Three bosons on a ring with a barrier

Three bosons (ħ = m = 1) move in the continuum on a ring of circumference 8, with −4 ≤ x ≤ 4, in the potential v(x) = 0.2χ[−0.5, 0.5], where χ is 1 on its interval and 0 elsewhere. They have the softened dipolar repulsion w(r) = 0.5/(r² + 0.5625)^(3/2) along the chord r = (8/π)|sin(πΔx/8)|. E is the lowest level without flux. What does a flux Φ of half a quantum do?

Bounds, including those on w and one-particle levels, are rounded outwards (lower ones down, upper ones up). Tabulated gaps come from the printed numbers.

The lowest one-particle levels are:
Φ | orbital | free wavenumber | energy to first order in v | certified at least
0 | 1 | 0 | 0 + 0.025 | 0.020
0 | 2, 3 | ±(1/4)π | 0.308 + 0.025 ± 0.023 | 0.310, 0.356
0 | 4, 5 | ±(1/2)π | 1.234 + 0.025 ± 0.016 | 1.242, 1.276
½ | 1, 2 | ±(1/8)π | 0.077 + 0.025 ± 0.024 | 0.077, 0.121
Dropping w gives E ≥ 3 × 0.020 = 0.060, and w ≥ w(8/π) ≥ 0.026 for each of three pairs raises that to 0.138.

A preliminary trial state gives E ≤ 0.59. Bazley's inequality w ≥ P[P(w + c)⁻¹P]⁻¹P − c holds for any projection P and shift c > 0. If P keeps the orbital products with energy under the cutoff 0.59 + 3c, all others stay at or above 0.59, and a finite matrix gives the bound. Projected singly, the pairs in the orbitals (1,1,1), even or odd under exchange, would trade means for harmonic means:
pair | number | ⟨w⟩ | 1/⟨1/(w + 0.02)⟩ − 0.02
(1,1) even | 3 | 0.238 | 0.071
First order is about 0.060 + 3 × 0.238 ≈ 0.774. The cutoff 0.65 keeps four states and gives 0.345. The best trial state's main configurations in the first eight orbitals have these uncertified weights.
orbitals | energy | in that matrix's lowest state | in the best trial state
(1,1,1) | 3 × 0.020 = 0.060 | 0.9688 | 0.8504
(1,2,2) | 0.020 + 2 × 0.310 = 0.640 | 0.0196 | 0.0662
(1,3,3) | 0.020 + 2 × 0.356 = 0.732 | left out | 0.0480
(1,1,3) | 2 × 0.020 + 0.356 = 0.396 | 0.0116 | 0.0191
(2,3,4) | 0.310 + 0.356 + 1.242 = 1.908 | left out | 0.0049
(2,2,5) | 2 × 0.310 + 1.276 = 1.896 | left out | 0.0028
(1,4,4) | 0.020 + 2 × 1.242 = 2.504 | left out | 0.0027
all others | – | under 0.0005 | 0.0059

Rayleigh–Ritz gives upper bounds, and gaps are relative to w's effect, 0.521.
c | cutoff | states | lower | upper | gap | time
0.02 | 0.65 | 4 | 0.34 | 0.68 | 65% | 40 ms
0.2 | 1.19 | 10 | 0.50 | 0.62 | 23% | 40 ms
0.7 | 2.69 | 25 | 0.566 | 0.585 | 3.6% | 40 ms
1.5 | 5.09 | 61 | 0.5750 | 0.5835 | 1.6% | 50 ms
3 | 9.59 | 158 | 0.5799 | 0.5815 | 0.31% | 60 ms
7 | 21.59 | 492 | 0.580964 | 0.581050 | 0.017% | 0.19 s
15 | 45.59 | 1419 | 0.5810225 | 0.5810253 | 0.00054% | 1.7 s
So 0.5810225 ≤ E ≤ 0.5810253. Even without w, the enclosures of the orbital energies would leave a gap of 9.9×10⁻⁷. The trial state has ⟨Σw⟩ ≈ 0.407 and largest natural occupations 2.721, 0.143, 0.115, 0.011.

The same method encloses the other state.
state | bound without w | main orbitals and weight | lower | upper | minus E
lowest level at Φ = ½ | 0.231 | (1,2,2), 52% | 0.7989910 | 0.7989936 | [0.2179657, 0.2179711]
The flux raises the ground state by between 0.2179657 and 0.2179711.

Other repulsions give:
w | ground state at Φ = 0 | at Φ = ½ | shift
0.05/(r² + 0.5625)^(3/2) | [0.12988, 0.12989] | [0.32197, 0.32198] | [0.19208, 0.19210]
0.125/(r² + 0.5625)^(3/2) | [0.22193, 0.22196] | [0.43062, 0.43065] | [0.20866, 0.20872]
0.25/(r² + 0.5625)^(3/2) | [0.35629, 0.35635] | [0.57305, 0.57310] | [0.21670, 0.21681]
0.75/(r² + 0.5625)^(3/2) | [0.76890, 0.76901] | [0.98509, 0.98519] | [0.21608, 0.21629]